CO₃²⁹⁺ as a square: a lower bound from the local energy of a combination of Slater functions

An electron moves around these fixed nuclei, with positions (x, y, z) in bohr:
  1: charge 6 at (0.14, 0.14, 0)
  2: charge 8 at (−0.1, 0.14, 0)
  3: charge 8 at (−0.1, −0.1, 0)
  4: charge 8 at (0.14, −0.1, 0)
E is the ground-state energy. In atomic units, without the constant repulsion between the nuclei, H = −∇²/2 + V, where V is the sum over the nuclei of −(charge)/(distance from the nucleus). Write Δ for ∇².
A variational calculation with many Gaussians gives E ≈ −130.9 (computed). The task is to prove a lower bound without a basis set.

Terms that are alike share a coefficient, and are written as sums:
  Σ is over all the nuclei
  Σ_A is over nucleus 1
  Σ_B is over nuclei 2 and 4
  Σ_C is over nucleus 3
  Σ_K is over the pairs (1, 2) and (1, 4), 0.24 apart
  Σ_L is over the pairs (2, 3) and (4, 3), 0.24 apart
  Σ_M is over the pair (1, 3), 0.34 apart
  Σ_N is over the pair (2, 4), 0.34 apart
  Σ_T is over the triples (1, 2, 3) and (1, 4, 3)
  Σ_U is over the triple (1, 2, 4)
Inside a sum, a, b and d are the electron's distances from the first, second and third nucleus. So |∇a| = 1 and Δa = 2/a, and c = ∇a·∇b is the cosine of the angle between the directions to the two nuclei. Also r² = x² + y² + z².

For a positive function P, which may have cusps but no kink across a surface, the local energy of φ = P is
  W = Hφ/φ = V − ΔP/(2P).
For any state ψ, integration by parts gives ⟨ψ|H − W|ψ⟩ = ∫|∇ψ − ψ∇φ/φ|²/2 ≥ 0, so E ≥ inf W (Barta's inequality). If P is a linear combination of fixed functions, W ≥ a given bound is one linear constraint on the coefficients for each point, so the best bound comes from linear programs, and needs no integrals. Only a few constraints are active. Adding a multiple of f to P changes W at the rate ((V − W)f − Δf/2)/P. The sum of these rates, weighted by the active constraints' Lagrange multipliers, is the rate at which the best bound starts to change, so it gives the coefficient's sign. The exception is an f that outgrows P far away, as a negative coefficient would then make P negative. Limits are for ε → 0⁺. Where W diverges, the constraint is that its leading coefficient is not negative, and the rates are those of that coefficient. The rates use the printed coefficients. Multipliers and optimized values are only computed. The multipliers add up to 1, apart from those where W diverges, and negligible ones are left out. “Proved” means that P > 0 and W ≥ the bound were verified for all configurations by interval arithmetic on boxes, with 1/r as a coordinate far away, and with each pole bounded through its coefficient. Proved bounds are rounded down, and the gaps and their percentages come from the bounds and E as printed.

Far away, W tends to −k²/2 if P falls off as exp(−kr), so the bound can only approach E if k ≤ √(−2E) ≈ 16.2. Start with equal orbitals on all the nuclei, P = Σ(exp(−14a)). At a nucleus, W has a pole with coefficient 14/P minus the charge. For one nucleus of each kind:
  nucleus 1: P ≈ 1.078, coefficient 6.987
  nucleus 2: P ≈ 1.078, coefficient 4.987
  nucleus 3: P ≈ 1.078, coefficient 4.987
No pole is negative, and E ≥ −193 is proved, which leaves a gap of 62 to the computed E. W is lowest at (0.01, 0.01, 0), 0.16 from nucleus 3, which is constraint (1).

Each new term comes from a scan of simple ones, with exponents and constants sized from the variational calculation. Every candidate in turn is added, with all the coefficients roughly optimized, and is set aside if that fails or makes them very large. One of the rest is picked by how close its bound comes to the computed E, with a penalty for a long formula. The other candidates shown are sampled afterwards, favouring those that gain, but leaving out any that beat it or nearly tie. Pairs of the candidates shown are tried too, though some may be skipped. A pair is kept only if it looks clearly better than those tried that include the term picked and have no tiny coefficient. The search also tries dropping a term that it added earlier. These tries are reported only when they are adopted.

Round 1. About 120 candidates are tried for a term βf, including these:
  f = Σ_C(exp(−14a)), Δf = Σ_C((196 − 28/a) exp(−14a)).
  f = exp(−14√(0.05 + r²)), Δf = (196r²/(0.05 + r²) + 14r²/((0.05 + r²)√(0.05 + r²)) − 42/√(0.05 + r²)) exp(−14√(0.05 + r²)).
  f = Σ_M(exp(−7a − 7b)/(a + b)), Δf = Σ_M((−14/(a(a + b)) − 14/(b(a + b)) + 98(1 + c)/(a + b) − 2/(a(a + b)²) − 2/(b(a + b)²) + 28(1 + c)/(a + b)² + 4(1 + c)/(a + b)³) exp(−7a − 7b)).
  f = Σ_T((a + b + d) exp(−4.7a − 4.7b − 4.7d)).
  f = Σ_C(a² exp(−20a)), Δf = Σ_C((6 − 120a + 400a²) exp(−20a)).
With all the coefficients optimized again:
  f | rate at (1) | best β | bound
  Σ_C(exp(−14a)) | 2.0 | no gain (meaning under about 1% of what is left to gain)
  exp(−14√(0.05 + r²)) | 13 | 14 | −152
  Σ_M(exp(−7a − 7b)/(a + b)) | 97 | 1.7 | −162
  Σ_T((a + b + d) exp(−4.7a − 4.7b − 4.7d)) | 15 | 7.5 | −159
  Σ_C(a² exp(−20a)) | 0.22 | 120 | −180
Keep exp(−14√(0.05 + r²)), so that P = Σ(exp(−14a)) + β exp(−14√(0.05 + r²)).
With β = 14, E ≥ −153 is proved, which leaves a gap of 22.
At the optimum, the active constraint is:
  (1) (0.128, −0.023, 0), 0.078 from nucleus 4: multiplier 1

Round 2. About 120 candidates are tried for a term γf, including these:
  f = z² exp(−20√(0.02 + r²)), Δf = (2 + 400r²z²/(0.02 + r²) + 20r²z²/((0.02 + r²)√(0.02 + r²)) − 140z²/√(0.02 + r²)) exp(−20√(0.02 + r²)).
  f = z² exp(−14√(0.02 + r²))/(0.02 + r²), Δf = (2/(0.02 + r²) − 98z²/((0.02 + r²)√(0.02 + r²)) − 14z²/(0.02 + r²)² + 196r²z²/(0.02 + r²)² + 70r²z²/((0.02 + r²)²√(0.02 + r²)) + 8r²z²/(0.02 + r²)³) exp(−14√(0.02 + r²)).
  f = Σ_M((b² − a²) exp(−20b)), Δf = Σ_M((40a²/b − 120b − 400a² + 80ac + 400b²) exp(−20b)).
  f = Σ_K(exp(−2.8a − 11.2b)), Δf = Σ_K((−5.6/a − 22.4/b + 7.84(17 + 8c)) exp(−2.8a − 11.2b)).
With all the coefficients optimized again:
  f | rate at (1) | best γ | bound
  z² exp(−20√(0.02 + r²)) | −0.025 | −240 | −147.0
  z² exp(−14√(0.02 + r²))/(0.02 + r²) | −2.1 | −2.7 | −147.4
  Σ_M((b² − a²) exp(−20b)) | 0.066 | no gain
  Σ_K(exp(−2.8a − 11.2b)) | 21 | 0.17 | −150.5
Keep z² exp(−20√(0.02 + r²)), so that P = Σ(exp(−14a)) + β exp(−14√(0.05 + r²)) + γz² exp(−20√(0.02 + r²)).
With γ = −240 and β = 15.6, E ≥ −147.1 is proved, which leaves a gap of 16.
At the optimum, the active constraints are:
  (1) (−0.03, 0.13, 0), 0.071 from nucleus 2: multiplier 0.88
  (2) (0, 0, 0.16), 0.21 from nucleus 3: multiplier 0.12

Round 3. So far k = 14. Try other values in P = Σ(exp(−ka)) + β exp(−k√(0.05 + r²)) + γz² exp(−20√(0.02 + r²)), optimizing the coefficients for each:
  k = 11: −154.6
  k = 12: −151.3
  k = 14: −147.0
  k = 15: −147.4
  k = 16: −149.7
So k stays at 14.

Round 4. About 120 candidates are tried for a term δf, including these:
  f = Σ_A(exp(−14a)/(0.5 + a)), Δf = Σ_A((−28/(a(0.5 + a)) + 196/(0.5 + a) − 2/(a(0.5 + a)²) + 28/(0.5 + a)² + 2/(0.5 + a)³) exp(−14a)).
  f = Σ_L(exp(−14b)/(0.5 + a)), Δf = Σ_L((−28/(b(0.5 + a)) + 196/(0.5 + a) − 2/(a(0.5 + a)²) + 28c/(0.5 + a)² + 2/(0.5 + a)³) exp(−14b)).
  f = Σ_N(exp(−14b)/(0.2 + a) + exp(−14a)/(0.2 + b)), Δf = Σ_N((−28/(a(0.2 + b)) + 196/(0.2 + b) − 2/(b(0.2 + b)²) + 28c/(0.2 + b)² + 2/(0.2 + b)³) exp(−14a) + (−28/(b(0.2 + a)) + 196/(0.2 + a) − 2/(a(0.2 + a)²) + 28c/(0.2 + a)² + 2/(0.2 + a)³) exp(−14b)).
  f = Σ_B(a exp(−20a)), Δf = Σ_B((2/a − 80 + 400a) exp(−20a)).
  f = Σ_A(exp(−20a)), Δf = Σ_A((400 − 40/a) exp(−20a)).
  f = Σ_M(exp(−2.8a − 11.2b)), Δf = Σ_M((−5.6/a − 22.4/b + 7.84(17 + 8c)) exp(−2.8a − 11.2b)).
With all the coefficients optimized again:
  f | rates at (1), (2) | weighted sum | best δ | bound
  Σ_A(exp(−14a)/(0.5 + a)) | −14, −3.8 | −13 | −0.27 | −144.3
  Σ_L(exp(−14b)/(0.5 + a)) | −11, −6.5 | −10 | −0.018 | −146.8
  Σ_N(exp(−14b)/(0.2 + a) + exp(−14a)/(0.2 + b)) | 47, −6.3 | 41 | 0.045 | −146.1
  Σ_B(a exp(−20a)) | 1.8, −0.32 | 1.5 | 2.1 | −145.4
  Σ_A(exp(−20a)) | −5.2, −1.6 | −4.8 | −0.45 | −145.2
  Σ_M(exp(−2.8a − 11.2b)) | −2.5, 1.8 | −2.0 | −0.11 | −146.8
Keep Σ_A(exp(−14a)/(0.5 + a)), so that P = Σ(exp(−14a)) + β exp(−14√(0.05 + r²)) + γz² exp(−20√(0.02 + r²)) + δ Σ_A(exp(−14a)/(0.5 + a)).
With δ = −0.27, γ = −190 and β = 13.4, E ≥ −144.4 is proved, which leaves a gap of 14.
At the optimum, the active constraints are:
  (1) (0.07, −0.1, 0), 0.070 from nucleus 4: multiplier 0.81
  (2) (0, 0, 0.16), 0.21 from nucleus 3: multiplier 0.14
  (3) (0.102, 0.102, 0), 0.054 from nucleus 1: multiplier 0.05

Round 5. About 120 candidates are tried for a term ηf, including these:
  f = Σ_K((a − b) exp(−14a)), Δf = Σ_K((2/a − 2/b − 56 + 28b/a + 196a − 196b + 28c) exp(−14a)).
  f = Σ_L(exp(−2.8a − 11.2b)), Δf = Σ_L((−5.6/a − 22.4/b + 7.84(17 + 8c)) exp(−2.8a − 11.2b)).
  f = Σ_N(exp(−7a − 7b)), Δf = Σ_N((−14/a − 14/b + 98 + 98c) exp(−7a − 7b)).
  f = Σ_A(a² exp(−20a)), Δf = Σ_A((6 − 120a + 400a²) exp(−20a)).
  f = Σ_B(exp(−40a)), Δf = Σ_B((1600 − 80/a) exp(−40a)).
  f = Σ_L(exp(−7a − 14b)), Δf = Σ_L((−14/a − 28/b + 245 + 196c) exp(−7a − 14b)).
With all the coefficients optimized again:
  f | rates at (1), (2), (3) | weighted sum | best η | bound
  Σ_K((a − b) exp(−14a)) | 0.35, 1.0, −7.3 | 0.059 | no gain
  Σ_L(exp(−2.8a − 11.2b)) | −5.4, −0.16, −6.9 | −4.7 | −0.049 | −144.1
  Σ_N(exp(−7a − 7b)) | 3.1, 2.9, −2.9 | 2.8 | 0.32 | −143.5
  Σ_A(a² exp(−20a)) | −0.036, 0.0051, −0.28 | −0.042 | −5.2 | −144.2
  Σ_B(exp(−40a)) | −20, −0.28, −0.52 | −16 | −0.10 | −143.1
  Σ_L(exp(−7a − 14b)) | 3.9, −2.9, −2.1 | 2.6 | 0.11 | −144.1
Some of their pairs, including the one that looked best, as ηf + ζg:
  f | g | best η, ζ | bound
  Σ_A(a² exp(−20a)) | Σ_L(exp(−7a − 14b)) | −2.1, 0.13 | −144.1
  Σ_K((a − b) exp(−14a)) | Σ_A(a² exp(−20a)) | 0.41, −21 | −143.9
  Σ_N(exp(−7a − 7b)) | Σ_L(exp(−7a − 14b)) | 4.5, 1.2 | −140.8
  Σ_K((a − b) exp(−14a)) | Σ_B(exp(−40a)) | 0.14, −0.10 | −142.6
Keep Σ_N(exp(−7a − 7b)) and Σ_L(exp(−7a − 14b)), so that P = Σ(exp(−14a)) + β exp(−14√(0.05 + r²)) + γz² exp(−20√(0.02 + r²)) + δ Σ_A(exp(−14a)/(0.5 + a)) + η Σ_N(exp(−7a − 7b)) + ζ Σ_L(exp(−7a − 14b)).
With ζ = 1, η = 4, δ = −0.04, γ = −300 and β = 20, E ≥ −141 is proved, which leaves a gap of 10.

Round 6. The term Σ_A(exp(−14a)/(0.5 + a)) now adds little, as the others alone can reach −140.8.
Drop it, so that P = Σ(exp(−14a)) + β exp(−14√(0.05 + r²)) + γz² exp(−20√(0.02 + r²)) + η Σ_N(exp(−7a − 7b)) + ζ Σ_L(exp(−7a − 14b)).
With ζ = 1.3, η = 5, γ = −320 and β = 20, E ≥ −141.1 is proved, which leaves a gap of 10.
At the optimum, the active constraints are:
  (1) (0.17, 0.04, 0), 0.10 from nucleus 1: multiplier 0.45
  (2) (−0.09, −0.09, 0.07), 0.071 from nucleus 3: multiplier 0.26
  (3) (−0.03, 0.18, 0), 0.081 from nucleus 2: multiplier 0.2
  (4) (−0.02, −0.02, 0.17), 0.20 from nucleus 3: multiplier 0.09

Round 7. About 120 candidates are tried for a term δf, including these:
  f = exp(−20√(0.02 + r²)), Δf = (400r²/(0.02 + r²) + 20r²/((0.02 + r²)√(0.02 + r²)) − 60/√(0.02 + r²)) exp(−20√(0.02 + r²)).
  f = Σ_M((a − b)² exp(−7a − 7b)), Δf = Σ_M((4(a − b)/a − 14(a − b)²/a − 4(a − b)/b − 14(a − b)²/b + 4(1 − c) + 98(1 + c)(a − b)²) exp(−7a − 7b)).
  f = Σ_K((a − b) exp(−14a)).
  f = Σ_U((a + b + d) exp(−4.7a − 4.7b − 4.7d)).
With all the coefficients optimized again:
  f | rates at (1), (2), (3), (4) | weighted sum | best δ | bound
  exp(−20√(0.02 + r²)) | −0.44, −0.50, −0.61, 0.078 | −0.44 | −6.1 | −138.7
  Σ_M((a − b)² exp(−7a − 7b)) | 0.060, 0.22, −0.068, −0.084 | 0.063 | 37 | −139.8
  Σ_K((a − b) exp(−14a)) | 4.7, −0.074, 2.9, 0.31 | 2.7 | 0.94 | −139.0
  Σ_U((a + b + d) exp(−4.7a − 4.7b − 4.7d)) | 1.1, −0.67, 0.32, 0.94 | 0.47 | 1.2 | −140.6
Keep exp(−20√(0.02 + r²)), so that P = Σ(exp(−14a)) + β exp(−14√(0.05 + r²)) + γz² exp(−20√(0.02 + r²)) + η Σ_N(exp(−7a − 7b)) + ζ Σ_L(exp(−7a − 14b)) + δ exp(−20√(0.02 + r²)).
With δ = −6, ζ = 1.5, η = 5, γ = −300 and β = 24, E ≥ −138.9 is proved, which leaves a gap of 8.0.

In all, P = Σ(exp(−14a)) + 24 exp(−14√(0.05 + r²)) − 300z² exp(−20√(0.02 + r²)) + 5 Σ_N(exp(−7a − 7b)) + 1.5 Σ_L(exp(−7a − 14b)) − 6 exp(−20√(0.02 + r²))
gives E ≥ −138.9. The gap is 6.1% of the binding energy, −E.